The head of the 1 ← 0 band of ¹³⁸La⁸¹Br

For the ¹Σ⁺ state of ¹³⁸La⁸¹Br, let ρ = r/(2.709 Å) > 0 be the scaled bond length and z = 1 − 1/ρ. At rotational quantum number J, in cm⁻¹,

H_J = 0.04505(−d²/dρ² + J(J + 1)/ρ²) + V, V = 302600z² − 377000z³ − 275000z⁴ − 485000z⁵ + 22000000z⁶.

The constant B = 0.04505 belongs to the reduced mass 50.995 u. V was fitted to CCSD(T)/def2-TZVPP energies from 2.47 to 3.04 Å (rms error 0.7 cm⁻¹ about its unrounded minimum) and made to keep a single well outside that range; the rounded numbers define H_J.

Its eigenvalues are E(v, J), v = 0, 1, …. The R branch has lines R(J) = E(1, J + 1) − E(0, J). Find a J at which they stop rising and turn back, and prove it. All claims are about this model, not about experiment.

Bounds, including derived ones, are rounded outwards (lower ones down, upper ones up). Widths come from the rounded bounds, not all of which are printed.

An uncertified grid solution has rotational constants B₀ = 0.0449913 and B₁ = 0.0448738. With m = J + 1 the lines are then near 232.53 + 0.0898651m − 0.0001175m², highest at J ≈ 381.4. The centrifugal term −4Dm³, with D = 0.04505²/302600 = 6.71×10⁻⁹, moves this to 341.3, and the grid's own lines peak at J = 333. A proof needs opposite signs for

R(333) − R(332) = E(1, 334) − E(1, 333) − E(0, 333) + E(0, 332),
R(334) − R(333) = E(1, 335) − E(1, 334) − E(0, 334) + E(0, 333).

Upper bounds alone decide neither. Sharp lower bounds up to v = 1 need a rough one on v = 2. Sturm's theorem gives V ≥ 238000(z + 0.003)² − 11 on z < 1. This Kratzer potential has the exact levels 238000·1.003²·(1 − g/n²) − 11, with g = 238000/0.04505 = 5283018.87 and n = v + ½ + √(g + (J + ½)²). Hence E(2, 332) ≥ 5400.8 (n = 2324.907182), E(2, 333) ≥ 5429.7 (n = 2325.050563), E(2, 334) ≥ 5458.6 (n = 2325.194366) and E(2, 335) ≥ 5487.7 (n = 2325.338591).

At J = 334, the 2 functions ρ^(2526.7 + k) exp(−2480ρ), k = 0, 1, have Ritz values θ = 5066.267, 5285.488, rounded up. The residuals (H − θᵢ)φᵢ of the Ritz vectors have the Gram matrix

G ≈ [6.516, −0.3648; −0.3648, 25.44].

The distances to 5458.6 are d = 392.3, 173.1. Lehmann's lower bounds are the eigenvalues of the matrix form of Temple's formula,

θᵢδᵢⱼ − Gᵢⱼ/√(dᵢdⱼ) ≈ [5066.250, 0.001; 0.001, 5285.341],

namely E(0, 334) ≥ 5066.249 and E(1, 334) ≥ 5285.340.

The table's first two rows take their upper bounds from ρ^2526.7 to ρ^2527.7, times exp(−2480ρ), and each later row adds one power at either end. Widths of enclosures are relative to 2B = 0.0901, the spacing of lines near the band's origin. Bounds that are not printed are kept to 7 decimals. Lehmann's times leave out optimizing the Kratzer potential and the exponents.

lower bounds | width of E(0, 334) | width of E(1, 334) | R(333) − R(332) | R(334) − R(333) | time
Kratzer | 11700% | 31300% | [−39, 39] | [−39, 39] | 300 ms
Lehmann, 2 functions | 20% | 164% | [−0.18, 0.17] | [−0.17, 0.18] | 20 ms
Lehmann, 4 functions | 0.059% | 163% | [−0.15, 0.15] | [−0.15, 0.15] | 20 ms
Lehmann, 6 functions | 0.0047% | 0.069% | [0.00006, 0.00020] | [−0.00025, −0.00011] | 30 ms
Lehmann, 8 functions | 0.00011% | 0.00078% | [0.0001269, 0.0001283] | [−0.0001835, −0.0001817] | 40 ms
Lehmann, 10 functions | 0.00011% | 0.00011% | [0.0001274, 0.0001278] | [−0.0001827, −0.0001823] | 40 ms

Both signs are first decided with 6 functions. The last row gives

J | E(0, J) | E(1, J + 1) | R(J)
332 | [5008.2449292, 5008.2449293] | [5256.4829948, 5256.4829949] | [248.2380655, 248.2380657]
333 | [5037.2102918, 5037.2102919] | [5285.4484850, 5285.4484851] | [248.2381931, 248.2381933]
334 | [5066.2565626, 5066.2565627] | [5314.4945733, 5314.4945734] | [248.2380106, 248.2380108]

So the R branch of ¹³⁸La⁸¹Br turns back at J = 333, about 15.7 cm⁻¹ above the band's origin. The rigid estimate 381.4 is 48 lines too late, and the corrected one, 341.3, is 8 lines too late.

Gaps and ratios use the printed bounds unless stated. Intermediate decimals and uncertified values are each rounded from full precision, but the formula for the lines and both estimates of J use the printed constants.